Rotational levels of ¹¹⁴Cd¹²⁷I up to J = 80

For the ²Σ⁺ state of ¹¹⁴Cd¹²⁷I, with electron spin ignored, let ρ = r/(2.707 Å) > 0 be the scaled bond length and z = 1 − 1/ρ. At rotational quantum number J, in cm⁻¹,

H_J = 0.03832(−d²/dρ² + J(J + 1)/ρ²) + V, V = 190400z² − 291000z³ − 148000z⁴ − 3081000z⁵ + 19000000z⁶.

The constant B = 0.03832 belongs to the reduced mass 60.026 u. V was fitted to CCSD(T)/def2-TZVPP energies from 2.53 to 3.08 Å (rms error 0.5 cm⁻¹ about its unrounded minimum) and made to keep a single well outside that range; the rounded numbers define H_J.

Bound the lowest eigenvalue E(J) for J ≤ 80, and the rotational constant B₀ = 0.03832⟨1/ρ²⟩ of the J = 0 state. All claims are about this model, not about experiment.

Bounds, including the coefficients of linear ones, the range of B₀'s percentage change and any figure marked "at least", are rounded outwards (lower ones down, upper ones up). Gaps and percentages come from the printed numbers.

By Sturm's theorem V ≥ 130900z² for all z < 1. The right side is Kratzer's potential, 130900/ρ² − 261800/ρ + 130900. Its 1/ρ² term joins the centrifugal one, leaving a Coulomb problem at any J. With g = 130900/0.03832 = 3415970.77 and n = ½ + √(g + (J + ½)²),

E(J) ≥ 130900·(1 − g/n²).

At J = 0, n = 1848.734569 and E ≥ 70.8; at J = 80, n = 1850.486763 and E ≥ 318.4. The curve 131000(z − 0.0004)² − 1, also under V and with its own g = 3418580.38, gives a lower bound β on the next level when n is raised by 1.

Trial functions ρ^p exp(−bρ) have rational moments. For J = 0 take p = 2227.2 and b = 2225, so that (4454.4 − k)⟨zᵏ⁺¹⟩ = (4.4 − 2k)⟨zᵏ⟩ + k⟨zᵏ⁻¹⟩ and ⟨z⟩ = 0.000988, ⟨z²⟩ = 0.000225080, ⟨z³⟩ = 4.639×10⁻⁷, ⟨z⁴⟩ = 1.52×10⁻⁷, ⟨z⁵⟩ = 2.94×10⁻¹⁰ and ⟨z⁶⟩ = 1.70×10⁻¹⁰. The kinetic energy is 0.03832·2225²/4453.4 = 42.5985 and ⟨V⟩ = 42.8552 − 0.1350 − 0.0224 − 0.0009 + 0.0032. The sum ε, rounded up below, is an upper bound, and with the variance σ² Temple's lower bound is ε − σ²/(β − ε).

J | Kratzer's bound | p | b | ε | σ² | β | Temple's bound
0 | 70.8 | 2227.2 | 2225 | 85.299 | 6.04 | 211.1 | 85.250
20 | 86.8 | 2226.35 | 2224 | 101.364 | 6.03 | 227.1 | 101.315
40 | 133.5 | 2222.9 | 2220 | 148.015 | 6.10 | 273.7 | 147.966
60 | 210.7 | 2223.8 | 2220 | 225.206 | 6.04 | 350.7 | 225.157
80 | 318.4 | 2221.1 | 2216 | 332.862 | 6.06 | 458.1 | 332.812

At J = 80 the gap between the bounds, relative to the rotational energy 247.6, is 5.8% with Kratzer's curve (200 ms) and 0.020% with Temple's (70 ms, given β). Mixing in the powers ρ^(p−2) to ρ^(p+2) gives [332.849425, 332.849449], or 9.7×10⁻⁶% (4 ms, given β, p and b), and with ρ^(p−4) to ρ^(p+4) the gap is 4.0×10⁻⁷% (7 ms). Those nine functions give 85.286711 ≤ E(0) ≤ 85.286712, 101.352130 ≤ E(20) ≤ 101.352131, 148.002880 ≤ E(40) ≤ 148.002881, 225.193671 ≤ E(60) ≤ 225.193672 and 332.849444 ≤ E(80) ≤ 332.849445.

H_J is linear in λ = J(J + 1), so E is a minimum of linear functions and concave in λ. It lies above the chord from λ = 0 to 6480, and below the line given by the J = 0 trial function, whose ⟨1/ρ²⟩ is 4450²/(4454.4·4453.4). For all 81 values of J at once,

85.286 + 0.0382041λ ≤ E(J) ≤ 85.299 + 0.038253λ.

At J = 40 (λ = 1640) this reads 147.940724 ≤ E ≤ 148.03392. The chord loses 0.062 there, against 15 for Kratzer's curve.

B₀ is the slope at λ = 0, so it lies between the slopes of the chords on either side. The operator is just as well defined for the unphysical λ = ±¼. Thirteen functions give E ≥ 85.27714804142 at λ = −¼, E ≤ 85.28671160275 at 0 and E ≥ 85.29627516310 at ¼, so 0.0382542414 ≤ B₀ ≤ 0.0382542454. Zero-point motion thus changes the rotational constant of ¹¹⁴Cd¹²⁷I by −0.1717% to −0.1715%. Dunham's first-order estimate, with ω = 2√(0.03832·190400) and a₁ = −291000/190400 − 2, is B + 3B²(1 + a₁)/ω = 0.038254802, too high by at least 5.5×10⁻⁷.

Concavity also makes the rigid rotor E(0) + B₀λ an upper bound. Its certified excess, beside the usual centrifugal estimate (0.03832²/190400)λ², is:

J | excess | estimate
20 | [0.0013613, 0.0013651] | 0.001360450
40 | [0.0207858, 0.0207945] | 0.0207430
60 | [0.103562, 0.103580] | 0.103311
80 | [0.324750, 0.324779] | 0.323843

At J = 80 the estimate is too low by at least 0.00090.

Gaps and ratios use the printed bounds unless stated. Intermediate decimals and uncertified values are each rounded from full precision.